A Delsarte–Yudin test of orthogonal simplices with 2, 2, 3 and 3 vertices as a ground state of 1/(r² + 1) on S⁵

N = 10 classical particles lie on the unit sphere in ℝ⁶, and r is the chord between two. The energy E sums 1/(r² + 1) over all 45 pairs, and E₀ is its minimum. The candidate is the vertices of regular simplices of 2, 2, 3 and 3 points, centred at 0 in mutually orthogonal subspaces.

Bounds are rounded outwards (lower ones down, upper ones up). Unlike other decimals, differences from a bound (also as percentages) use its printed value, and shares of the slack are rounded so that they add up.

The simplices contain 2 pairs with inner product −1 and 6 pairs with inner product −1/2, and the other 37 pairs are orthogonal.

With t = x·y = 1 − r²/2, a pair has f(t) = 1/(3 − 2t). The zonal polynomials of S⁵ are P₁ = t, P₂ = (6t² − 1)/5, P₃ = (8t³ − 3t)/5, P₄ = (80t⁴ − 48t² + 3)/35, … Decimals are calculated from unrounded values, and then rounded.
t | partners n (mean) | f | P₂ | P₃ | P₄
−1 | 2/5 | 1/5 | 1 | −1 | 1
−1/2 | 6/5 | 1/4 | 1/10 | 1/10 | −4/35
0 | 37/5 | 1/3 | −1/5 | 0 | 3/35
So E/N = ½ Σ n f = 427/300. The candidate's structure factors S_k = 1 + Σ n P_k are S₁ = 0, S₂ = 1/25, S₃ = 18/25, S₄ = 332/175, so it's a 1-design. Any configuration's S_k are sums of squares, and for h = Σ c_k P_k,
2E/N = 10c₀ − h(1) + Σ n (f − h) + Σ_(k≥1) c_k S_k.
A bound needs h ≤ f and c₁, c₂, … ≥ 0.

Interpolating f at its own −1, −1/2, −1/2, 0, 0 gives Newton coefficients 1/5, 1/10, 1/20, 1/30, 1/45, and h = 155/432 + (181/720) P₁ + (71/540) P₂ + (7/144) P₃ + (7/720) P₄. It proves E₀/N ≥ 1.39398, and misses the candidate by (c₂S₂ + c₃S₃ + c₄S₄)/2 ≈ 0.0294.

In an ideal 2-design, the 9 partners would have Σt = −1, Σt² = 2/3. Radau quadrature puts them at −1 and the root of 24t + 1, with weights 0.65, 8.35. The divided differences of f at −1, −1/24, −1/24 are
order 0: 1/5, 12/37, 12/37
order 1: 24/185, 288/1369
order 2: 576/6845
Newton's products expand as
t + 1 = 1 + P₁
(t + 1)(t + 1/24) = 5/24 + (25/24) P₁ + (5/6) P₂
So h = 2377/6845 + (1488/6845) P₁ + (96/1369) P₂. The slack f − h = (576/6845)(t + 1)(t + 1/24)²/(3/2 − t) is nonnegative on [−1, 1). Hence E₀/N ≥ (10c₀ − h(1))/2 = (10 × 2377/6845 − 869/1369)/2, and
1.41891 ≤ E₀/N ≤ 1.42334.

These bounds differ by 0.00443, which is 2.1% of the 0.212 saved over random positions. Of the slack, 60.1% comes from t = −1/2, 8.1% from t = 0 and 31.8% from S₂. The best of 100 numerical descents has the candidate's energy, to 0.01% of the gap, so its optimality is left open here.

Lower degrees give 1.396 (degree 1, contacts at −0.111).